The saturation field of the spin-½ Heisenberg two-leg ladder

Each cell n ∈ ℤ has spins aₙ and bₙ of length ½ (ħ = 1), and

H = H₀ − h Sᶻ_total, with H₀ = Σₙ [aₙ·aₙ₊₁ + bₙ·bₙ₊₁ + 2 aₙ·bₙ].

Bracket h_sat, the least h at which the polarized state is a ground state.

Upper bounds are rounded up, after adding a tiny safety margin.

The polarized state has ⟨H₀⟩ = 2 × 1/4 + 2 × 1/4 = 1 per cell. A magnon (one spin lowered by a step) of momentum k costs an eigenvalue of h + T, where the Hermitian matrix T has

T_aa = −2 + cos k, T_bb = −2 + cos k, T_ab = 1.

With u = cos k, det(h + T) = (h + u − 3)(h + u − 1). This is h(h − 2) at k = 0 and (h − 4)(h − 2) at k = π. Over all k, the largest root in h occurs at k = π. Below it a magnon lowers the energy, so h_sat ≥ h₁ = 4, where det(h + T) = (u + 1)(u + 3).

For each spin let ν = ½ − Sᶻ and β = S⁺. Then, summing the quadratic form over sites, H = const + β†(h + T)β + V, with

V = Σₙ [ν(aₙ)ν(aₙ₊₁) + ν(bₙ)ν(bₙ₊₁) + 2 ν(aₙ)ν(bₙ)].

At h = 4, with |A|² = A†A, β†(h + T)β = Σₙ [(1/2) |a⁺ₙ + a⁺ₙ₊₁|² + (1/2) |b⁺ₙ + b⁺ₙ₊₁|² + |a⁺ₙ + b⁺ₙ|²]. Every part is nonnegative at h₁, so h_sat = h₁ exactly.

For comparison, H is the sum of the translates of

K = a₁·a₂ + b₁·b₂ + a₁·b₁ + a₂·b₂ − h[(1/2) (aᶻ₁ + aᶻ₂ + bᶻ₁ + bᶻ₂)],

whose polarized state lies below all its states with 1, 2, 3 and 4 magnons beyond h ≈ 4.00000, 3.000, 1.333 and 0.000, so h_sat ≤ 4.00001.

With coupling g on aₙ·bₙ, the cluster a₁…b₃ confirms each h₁ as h_sat to 0.00001:

g | h₁ | reached at
−2 | 2 | k = π
0.5 | 2.5 | k = π
1 | 3 | k = π
3 | 5 | k = π
4 | 6 | k = π
6 | 8 | k = π